Completing the square for a well between two plateaus

(a) A particle on the line has H = −d²/dx² + V with V = −(1/4) tanh³x + 4 tanh²x (ħ²/2m = 1). E₀ is its lowest energy. Bound E₀ from below by factorizing H, and from above by a trial state.
(b) As in (a), with V = −2 tanh³x + 4 tanh²x.

Bounds are rounded outwards (lower ones down, upper ones up). Gaps, and the percentages by which bounds miss, come from the rounded numbers as printed.

(a) Put t = tanh x ∈ (−1, 1), so that t′ = 1 − t² and V = 4t² − t³/4, which tends to 17/4 on the left and 15/4 on the right.

For real W(x), integrating ‖ψ′ + Wψ‖² by parts gives H = A†A + U, with A = d/dx + W and U = V + W′ − W². As A†A ≥ 0, E₀ ≥ inf U, and a number lies under U if the difference can be written with no negative term.

With W = at, U = −t³/4 + (−a² − a + 4)t² + a, and inf U is largest near a = 1.50. For W = 3t/2,
  W′ = 3/2 − 3t²/2 and W² = 9t²/4
  U = −t³/4 + t²/4 + 3/2
  U − 3/2 = t²/4 − t³/4 = (1/4)t²(1 − t) ≥ 0
so E₀ ≥ 3/2 = 1.5.

Upper bound. The mean energy of any trial state is at least E₀. Take ψ = φ = e^(x/25) (sech x)^(8/5), so that ψ′/φ = 1/25 − 8t/5. Averaging over the normalized φ², (n + 16/5)⟨tⁿ⁺¹⟩ = n⟨tⁿ⁻¹⟩ + (2/25)⟨tⁿ⟩, so ⟨t⟩ = 1/40, ⟨t²⟩ = 167/700 and ⟨t³⟩ = 93/7000. Then
  kinetic = ⟨64t²/25 − 16t/125 + 1/625⟩ = 2672/4375 − 2/625 + 1/625 = 533/875
  potential = ⟨−t³/4 + 4t²⟩ = −93/28000 + 167/175 = 26627/28000
and E₀ ≤ 533/875 + 26627/28000 = 43683/28000 < 1.56011.

So 1.50000 ≤ E₀ ≤ 1.56011, a gap of 3.9% of the zero-point energy. Numerically (uncertified) E₀ ≈ 1.559549. On the same scale the lower bound misses it by 3.8%, and the upper by 0.036%. In the numerical state, ⟨A†A⟩ makes up 5% of E₀ − 3/2 and ⟨U − 3/2⟩ the other 95%.

(b) Put t = tanh x ∈ (−1, 1), so that t′ = 1 − t² and V = 4t² − 2t³, which tends to 6 on the left and 2 on the right.

With W = at, U = −2t³ + (−a² − a + 4)t² + a, and inf U is largest near a = 1.00. For W = t,
  W′ = 1 − t² and W² = t²
  U = −2t³ + 2t² + 1
  U − 1 = 2t² − 2t³ = 2t²(1 − t) ≥ 0
so E₀ ≥ 1.

With W = bt³ + at, U = −b²t⁶ − (2ab + 3b)t⁴ − 2t³ + (−a² − a + 3b + 4)t² + a, and inf U is largest near a = 1.15 and b = −0.259. For W = 9t/8 − t³/4,
  W′ = 3t⁴/4 − 15t²/8 + 9/8 and W² = t⁶/16 − 9t⁴/16 + 81t²/64
  U = −t⁶/16 + 21t⁴/16 − 2t³ + 55t²/64 + 9/8
  U − 9/8 = −t⁶/16 + 21t⁴/16 − 2t³ + 55t²/64 = (64/55)t²(t − 55/64)² + (1/16)t⁴(t + 1)(1 − t) + 19t⁴/220 ≥ 0
so E₀ ≥ 9/8 = 1.125.

Upper bound. Take ψ = φ = e^(x/3) (sech x)^(4/3), so that ψ′/φ = 1/3 − 4t/3. Averaging over the normalized φ², (n + 8/3)⟨tⁿ⁺¹⟩ = n⟨tⁿ⁻¹⟩ + (2/3)⟨tⁿ⟩, so ⟨t⟩ = 1/4, ⟨t²⟩ = 7/22 and ⟨t³⟩ = 47/308. Then
  kinetic = ⟨16t²/9 − 8t/9 + 1/9⟩ = 56/99 − 2/9 + 1/9 = 5/11
  potential = ⟨−2t³ + 4t²⟩ = −47/154 + 14/11 = 149/154
and E₀ ≤ 5/11 + 149/154 = 219/154 < 1.423.

A more flexible state does better. Take ψ = (1 − 5t/12)φ with φ = e^(2x/3) (sech x)^(4/3), so that ψ′/φ = 35t²/36 − 29t/18 + 1/4. Averaging over the normalized φ², (n + 8/3)⟨tⁿ⁺¹⟩ = n⟨tⁿ⁻¹⟩ + (4/3)⟨tⁿ⟩, so ⟨t⟩ = 1/2, ⟨t²⟩ = 5/11, ⟨t³⟩ = 53/154, ⟨t⁴⟩ = 421/1309 and ⟨t⁵⟩ = 709/2618. Then
  norm = ⟨25t²/144 − 5t/6 + 1⟩ = 125/1584 − 5/12 + 1 = 1049/1584
  kinetic = ⟨1225t⁴/1296 − 1015t³/324 + 1997t²/648 − 29t/36 + 1/16⟩ = 73675/242352 − 7685/7128 + 9985/7128 − 29/72 + 1/16 = 482/1683
  potential = ⟨−25t⁵/72 + 85t⁴/36 − 16t³/3 + 4t²⟩ = −17725/188496 + 2105/2772 − 424/231 + 20/11 = 40717/62832
and E₀ ≤ (482/1683 + 40717/62832)/(1049/1584) < 1.411.

So 1.125 ≤ E₀ ≤ 1.411, a gap of 48% of the binding energy (0.591 below the continuum at 2). Numerically (uncertified) E₀ ≈ 1.4091. On the same scale the lower bounds 1.000 and 1.125 miss it by 69% and 48%, and the upper bounds 1.423 and 1.411 by 2.4% and 0.32%. In the numerical state, and for the last W, ⟨A†A⟩ makes up 39% of E₀ − 9/8 and ⟨U − 9/8⟩ the other 61%.